Bounds from concavity in the t–J model on a chain with four-rings and four sites per cell at n = 1/2

Spin-½ electrons move on an infinite one-dimensional lattice with sites A, B, C and D in each cell, and the operators c are projected so that no site is doubly occupied. Each cell's bonds, with the far end's cell offset in brackets, are of five types:
  α: A–B
  β: A–D, B–C(1)
  γ: B–C, A–D(1)
  δ: C–D
  ζ: D–C(1)
Coordination numbers are 3 for A and B, and 4 for C and D.

  H = Σ_bonds [−t T_ij + J(S_i·S_j − (1/4) n_i n_j)],

with T_ij = Σ_σ (c†_iσ c_jσ + h.c.), n_i = n_i↑ + n_i↓ and S_i the spin at i. Here t = 1 and J = 1.5. There are n = 1/2 electrons per site, or 2 per cell, and e is the ground-state energy per site. What do energy bounds at other values of J prove about w = ⟨∂H/∂J⟩ per site, in any ground state at J = 1.5?

Bounds on e and w are rounded outwards (lower ones down, upper ones up), and a tiny safety margin can shift even round values. Gaps come from the printed numbers.

Here w = 0.25⟨S_i·S_j on α bonds⟩ − 0.0625⟨n_i n_j on α bonds⟩ + 0.5⟨S_i·S_j on β bonds⟩ − 0.125⟨n_i n_j on β bonds⟩ + 0.5⟨S_i·S_j on γ bonds⟩ − 0.125⟨n_i n_j on γ bonds⟩ + 0.25⟨S_i·S_j on δ bonds⟩ − 0.0625⟨n_i n_j on δ bonds⟩ + 0.25⟨S_i·S_j on ζ bonds⟩ − 0.0625⟨n_i n_j on ζ bonds⟩, averaged over equivalent terms. The ground state at J = 1.5 is a trial state at any other J, so e(J) ≤ e(1.5) + (J − 1.5)w. A lower bound at a larger J therefore limits w from below, and one at a smaller J from above.

Lower bounds come from Anderson's argument. In a symmetry-averaged state equivalent terms have equal means, so one cell of H − μ Σ n_i has the same mean as any cluster operator h with the same total coefficient for each type of term. That mean is at least the lowest level of h over all particle numbers. The equivalent sites are A ~ B and C ~ D. The coefficients are optimized on the sites A0 B0 C0 D0 C1, and then on A0 B0 C0 D0 A1 B1 C1 D1 C2 D2, there with T_ij and S_i·S_j allowed on further pairs, in 4 s a point. Sites are named by position, so B1 is site B of cell 1. Upper bounds are from matrix-product states of bond dimension up to 56. The gap between the two is given relative to the energy that the upper bound gains over uncorrelated sites, filled at random.

At J = 1.5, with sites numbered from 1 as listed, the coefficients on five sites, at μ = −0.77, round to
  h = −T_12 − 0.63 T_14 − 1.37 T_25 − 2 T_23 − T_34 − T_45 + 1.5 S_1·S_2 + 1.1 S_1·S_4 + 1.9 S_2·S_5 + 3 S_2·S_3 + 1.5 S_3·S_4 + 1.5 S_4·S_5 − 0.375 n_1 n_2 + 0.12 n_1 n_4 − 0.87 n_2 n_5 − 0.75 n_2 n_3 − 0.375 n_3 n_4 − 0.375 n_4 n_5 − 0.42 n_1 + 1.96 n_2 + 0.7 n_3 + 0.47 n_4 + 0.37 n_5.
With 0, 1, 2, … electrons the lowest levels are about 0.00, −2.19, −4.031, −4.024, −4.025, −4.020. The proved minimum gives e ≥ [−4.0310 − 0.77 × 2]/4 ≥ −1.393.

At J = 3, the coefficients on five sites, at μ = −3.26, round to
  h = −T_12 − 2 T_25 − 2 T_23 − T_34 − T_45 + 3 S_1·S_2 + 2.09 S_1·S_4 + 3.91 S_2·S_5 + 6 S_2·S_3 + 3 S_3·S_4 + 3 S_4·S_5 − 0.75 n_1 n_2 + 1.09 n_1 n_4 − 2.59 n_2 n_5 − 1.5 n_2 n_3 − 0.75 n_3 n_4 − 0.75 n_4 n_5 + 0.29 n_1 + 6.23 n_2 + 2.41 n_3 + 1.82 n_4 + 2.29 n_5.
The levels are about 0.00, −0.28, −1.158, −0.58, −1.159, −1.160. The proved minimum gives e ≥ [−1.1605 − 3.26 × 2]/4 ≥ −1.921. A separate certificate, not shown, has less rounded coefficients, and its own minimum over all particle numbers gives −1.920.

The table's other lower bounds, including all those on 10 sites, come from separate certificates that are not shown. Unless stated otherwise, what follows uses the better lower bound in each row.
J | lower bound, 5 sites | lower bound, 10 sites | upper bound | uncorrelated sites | gap
0 | −1.051 | −0.893 | – | – | –
0.375 | −1.114 | −0.955 | – | – | –
0.75 | −1.191 | −1.024 | −0.996 | −0.082 | 3.1%
1.125 | −1.283 | −1.101 | – | – | –
1.5 | −1.393 | −1.190 | −1.153 | −0.164 | 3.7%
2.25 | −1.650 | −1.423 | – | – | –
3 | −1.920 | −1.701 | −1.568 | −0.328 | 11%
4.5 | −2.663 | −2.454 | – | – | –
6 | −3.551 | −3.272 | – | – | –

The chords from J = 1.5 are:
  to 0: w ≤ (−1.153 + 0.893)/1.5 ≤ −0.173
  to 0.375: w ≤ (−1.153 + 0.955)/1.125 ≤ −0.176
  to 0.75: w ≤ (−1.153 + 1.024)/0.75 ≤ −0.172
  to 1.125: w ≤ (−1.153 + 1.101)/0.375 ≤ −0.138
  to 2.25: w ≥ (−1.423 + 1.153)/0.75 ≥ −0.360
  to 3: w ≥ (−1.701 + 1.153)/1.5 ≥ −0.366
  to 4.5: w ≥ (−2.454 + 1.153)/3 ≥ −0.434
  to 6: w ≥ (−3.272 + 1.153)/4.5 ≥ −0.471
So −0.360 ≤ w ≤ −0.176, from J = 2.25 and 0.375. The trial state has −0.225 (uncertified). With five sites the range is −0.504 to −0.068. The short chord to 1.125 is not the best, and over so small a step the gap 0.037 amounts to 0.099 in w.

At J = 0.75 the best chords go to 1.5 and 0: w ≥ (−1.190 + 0.996)/0.75 ≥ −0.259 and w ≤ (−0.996 + 0.893)/0.75 ≤ −0.137, against −0.193 in the trial state.
At J = 3 the best chords go to 6 and 1.5: w ≥ (−3.272 + 1.568)/3 ≥ −0.568 and w ≤ (−1.568 + 1.190)/1.5 ≤ −0.252, against −0.340 in the trial state.
These two ranges overlap, so they do not prove that w changes at all. Concavity also fills in the table: e(1.875) is at least the average of −1.190 and −1.423, so at least −1.307, and at most −1.153 + 0.375 × (−0.176) ≤ −1.219.